Temple and Schur bounds for Ni₄Cu as a trigonal bipyramid without equatorial bonds

Sites 1, 2, 3, 5 are Ni²⁺ (s = 1); site 4 is Cu²⁺ (s = 1/2). H = Σ J Sᵢ·Sⱼ over 6 bonds (model values, cm⁻¹):
J = 25 on 1–4
J = 20 on 2–4, 3–4
J = −9 on 2–5
J = −8 on 1–5, 3–5
Bound E(S), the lowest energy of total spin S, and find the ground state's spin.

Bounds are rounded outwards (lower ones down, upper ones up), and the squared elements w and the terms of Schur's sum are rounded up. Errors and differences come from the printed numbers.

With S(…) summing spins, H is H₀ = 20 S(1,2,3)·S₄ − 8 S(1,2,3,4)·S₅ plus V = 5 S₁·S₄ − S₂·S₅ + 8 S₄·S₅. If S(1,3), S(1,2,3) and S(1,2,3,4) have spins a, b and c, H₀ has Kambe's levels ε = −10 b(b+1) + 14 c(c+1) − 4 S(S+1) + 0.5. Piece by piece,
  5 S₄·S(1,5) ≥ −5×(1/2)×(2 + 1) = −7.5
  −S₂·S₅ ≥ −1×1 = −1
  3 S₄·S₅ ≥ −3×(1/2)×(1 + 1) = −3
Pairs in several pieces get their full J: 5 + 3 = 8 on 4–5. So V ≥ −7.5 − 1 − 3 = −11.5.

By Weyl, a sector's nth level is at least its nth ε − 11.5; ρ is this bound for n = 2. Its first Kambe state has ⟨H⟩ = η ≥ E, where each bond of V adds J × projection factors × the dot product of the groups it joins. V's squared elements w to other states follow from 6j symbols, and only nonzero ones are listed. Temple gives E ≥ η − Σw/(ρ − η) if η < ρ. The Schur complement gives E ≥ L if L < ρ and Σ w/(ε − 11.5 − L) ≤ η − L.

S = 7/2, 4 multiplets: (a, b, c) = (2, 3, 5/2) at ε = −60, (1, 2, 5/2) at 0, (2, 2, 5/2) at 0, (2, 3, 7/2) at 38.
  η = −60 + 5×(1/3)×(−2) − 1×(8/21)×(5/2) + 8×(−1/7)×(5/2) = −470/7, between −67.1429 and −67.1428, and ρ = −11.5.
  To (1, 2, 5/2) at 0: w = 5²×7/24 < 7.292
  To (2, 2, 5/2) at 0: w = (7×5 + 4×1)²×1/504 < 3.018
  To (2, 3, 7/2) at 38: w = (−1 − 3×8)²×3/49 < 38.27
  Temple: E ≥ −67.1429 − 48.58/55.6428 ≥ −68.016.
  Schur: L = −67.733 works, as 7.292/56.233 + 3.018/56.233 + 38.27/94.233 ≤ 0.1297 + 0.0537 + 0.4062 = 0.5896 ≤ 0.5901.

S = 5/2, 9 multiplets: (a, b, c) = (1, 2, 3/2) at ε = −42, (2, 2, 3/2) at −42, (2, 3, 5/2) at −32, (0, 1, 3/2) at −2, …
  η = −42 + 5×(1/4)×(−3/2) − 1×(3/5)×(3/2) + 8×(−1/5)×(3/2) = −47.175. The lowest ε is degenerate, so Weyl's E ≥ −53.5 stands.

Diagonalization certifies −67.6409 ≤ E(7/2) ≤ −67.6408. Errors from that upper end, relative to η − E ≈ −67.1428 + 67.6408 = 0.498, with Schur and Ritz keeping the lowest Kambe states exactly:
  Weyl: ≥ −71.5 (775%)
  Temple: ≥ −68.016 (75%)
  1 state: ≥ −67.733 (19%), ≤ −67.1428 (100%)
  3 states: ≥ −67.690 (9.9%), ≤ −67.287 (71%)
Second-order perturbation theory, −67.1428 − 7.292/60 − 3.018/60 − 38.27/98 ≈ −67.705, is too low by 13% of η − E.

For other spins Weyl gives E(3/2) ≥ −35.5 from (0, 1, 1/2), E(1/2) ≥ −23.5 from (0, 1, 1/2), E(9/2) ≥ −9.5 from (2, 3, 7/2). So S = 7/2 is lowest, by between −53.5 + 67.6408 = 14.1408 and −47.175 + 67.6409 = 20.4659 cm⁻¹.